A renormalized lower bound for a spin-½ chain with XXZ, ZXX, ZZ and Z terms

Each site n ∈ ℤ has a spin ½, with Pauli matrices Xₙ, Yₙ, Zₙ, and

H = Σₙ [XₙXₙ₊₁Zₙ₊₂ + ZₙXₙ₊₁Xₙ₊₂ − 0.5 ZₙZₙ₊₁ + Zₙ].

Bound the ground-state energy per site, e, by consistent marginals that a matrix-product tensor compresses.

Bounds are rounded outwards (lower ones down, upper ones up). Gaps come from the printed numbers.

Take the matrix-product state with A(↑) = [[0, 4], [4, 0]] and A(↓) = [[9, 0], [0, 0]]. On the entries 11, 12, 22 of a symmetric M, its transfer map M → ΣAMAᵀ is [[81, 0, 16], [0, 16, 0], [16, 0, 0]], with leading eigenvalue (81 + √7585)/2 ≈ 84.05. Contracting with the fixed point [[0.840, 0], [0, 0.160]] (shown rounded) on both sides gives ⟨XₙXₙ₊₁Zₙ₊₂⟩ = −0.3284, ⟨ZₙXₙ₊₁Xₙ₊₂⟩ = −0.3284, ⟨ZₙZₙ₊₁⟩ = 0.8652 and ⟨Zₙ⟩ = −0.8601, so e ≤ −1.9495. Bond dimension χ = 32 gives e ≤ −1.982154. The best product state found has −1.696093, which puts the correlation energy at about 0.286061. Gaps to −1.982154, in brackets below, are fractions of that.

Minimizing the energy over density matrices of a window whose left and right marginals agree gives e ≥ −2.369 on 3 sites (135%), −2.088 on 4 (37%), −1.9844 on 5 (0.79%), −1.9835 on 6 (0.47%), −1.9834 on 7 (0.44%) and −1.982220 on 8 (0.023%), the last in 15 s.

Beyond six sites, keep only ω = (1⊗W⊗1)ρ(1⊗W⊗1)ᵀ, of side 4χ², where W sends the inner spins to the product of their matrices: ↑↑ → [[16, 0], [0, 16]], ↑↓ → [[0, 0], [36, 0]], ↓↑ → [[0, 36], [0, 0]], ↓↓ → [[81, 0], [0, 0]], and so on. If R and L multiply in one more spin's matrix on the right and on the left, the next length's ω′ ⪰ 0 has tr_right ω′ = (1⊗R)ω(1⊗R)ᵀ and tr_left ω′ = (L⊗1)ω(L⊗1)ᵀ. The state is also averaged over the rotation by π about z, which the six-site ρ must respect. The true state meets all these conditions whatever the tensor, so each entry below is a lower bound on e. A column ends when it stalls, closes the gap or grows costly.

sites | side of ρ | the tensor above | a χ = 3 tensor with energy −1.9802 | a χ = 4 tensor with energy −1.98178
8 | 256 | −1.98297 (0.29%), 0.1 s | −1.98230 (0.051%), 0.6 s | −1.982239 (0.030%), 3 s
12 | 4096 | −1.98292 (0.27%), 0.3 s | −1.98227 (0.041%), 2 s | −1.982191 (0.013%), 13 s
16 | 65536 | −1.98292 (0.27%), 0.5 s | −1.98227 (0.041%), 2 s | −1.982191 (0.013%), 27 s

Compression leaves a gap of 0.000037 at best in this table, 1.8 times smaller than the 0.000066 of eight full sites. A random χ = 2 tensor gives −1.98259 (0.15%) on 12 sites, which beats the tensor above there. Altogether −1.982191 ≤ e ≤ −1.982154. The lower bound comes from the table's entry for 16 sites and χ = 4, and the upper from the state with χ = 32, by separate certificates that are not printed.

uncertified mean | optimum on 16 sites, χ = 4 | a trial state of large χ
XₙXₙ₊₁Zₙ₊₂ | −0.3806 | −0.3805
ZₙXₙ₊₁Xₙ₊₂ | −0.3806 | −0.3805
ZₙZₙ₊₁ | 0.8142 | 0.8143
Zₙ | −0.8139 | −0.8141